Three different atoms in a one-dimensional trap

Atoms A, B and C of masses 3, 1 and 3 move on a continuous line, each in a harmonic trap with ħ = ω = 1. Pairs repel by gδ(x − x′), with g(AB) = 2, g(AC) = 5 and g(BC) = 3. E is the third level of odd parity of the internal motion, without the centre of mass's ½.

Bounds are rounded outwards (lower ones down, upper ones up). Gaps come from the printed numbers.

In mass-scaled coordinates this is a plane oscillator, where a pair of reduced mass μ makes a δ line of strength γ = g√μ: 2√(3/4) = 1.7321 for AB, 5√(3/2) = 6.1237 for AC and 3√(3/4) = 2.5981 for BC. Each ordering fills a wedge of angle φ, with cos²φ = (3/4) × (3/2)/3² = 1/8 (69.295°) for BAC, cos²φ = (3/4) × (3/4)/1² = 9/16 (41.410°) for ABC and cos²φ = (3/2) × (3/4)/3² = 1/8 (69.295°) for ACB. Free levels are 2, 2, 4, 4, 4, 4, 6, 6, …, and hard cores on all three pairs give 1 + 180°/41.410° in ABC, so 4 ≤ E ≤ 5.347.

Weinstein weakens each line by letting it act on only n Hermite modes. With G their free resolvent, each negative eigenvalue of 1/γ + G(ε) is a level lifted above ε. One mode for each line lifts this level by less than 0.01.

Rayleigh–Ritz with polynomials in each wedge's polar coordinates gives upper bounds. Gaps are relative to the shift from 4, about 0.373.
n | trial functions | lower | upper | gap | time
1 | hard cores | 4.00 | 5.35 | 362% | 60 ms
2 | 18 | 4.37 | 4.59 | 59% | 70 ms
4 | 60 | 4.37274 | 4.37292 | 0.048% | 80 ms
8 | 126 | 4.3728034 | 4.3728119 | 0.0023% | 0.14 s
16 | 270 | 4.3728104 | 4.3728117 | 0.00035% | 0.29 s
32 | 432 | 4.37281146 | 4.37281169 | 6.2×10⁻⁵% | 0.66 s
So 4.37281146 ≤ E ≤ 4.37281169. Eight modes give 4.100 without AB (whose trial ⟨V⟩ is 0.208), 4.126 without AC (whose trial ⟨V⟩ is 0.001) and 4.079 without BC (whose trial ⟨V⟩ is 0.174).

The same methods enclose the other low levels of this symmetry.
level | free | bounds (lower at n = 8) | all cores hard
lowest | 2 | [3.072161, 3.072203] | 1 + 180°/69.295° ≈ 3.598 in BAC
second | 2 | [3.175997, 3.176047] | 1 + 180°/69.295° ≈ 3.598 in ACB
fourth | 4 | [5.00614, 5.00630] | 3 + 180°/69.295° ≈ 5.598 in BAC
fifth | 4 | [5.10971, 5.10991] | 3 + 180°/69.295° ≈ 5.598 in ACB
sixth | 4 | [5.484872, 5.484874] | 1 + 360°/69.295° ≈ 6.195 in BAC

Scaling all couplings:
g(AB), g(AC), g(BC) | lower at n = 16 | upper
0.2, 0.5, 0.3 | 4.0307668 | 4.0307669
1, 2.5, 1.5 | 4.1747857 | 4.1747862
4, 10, 6 | 4.6824484 | 4.6824503
20, 50, 30 | 5.1923595 | 5.1923597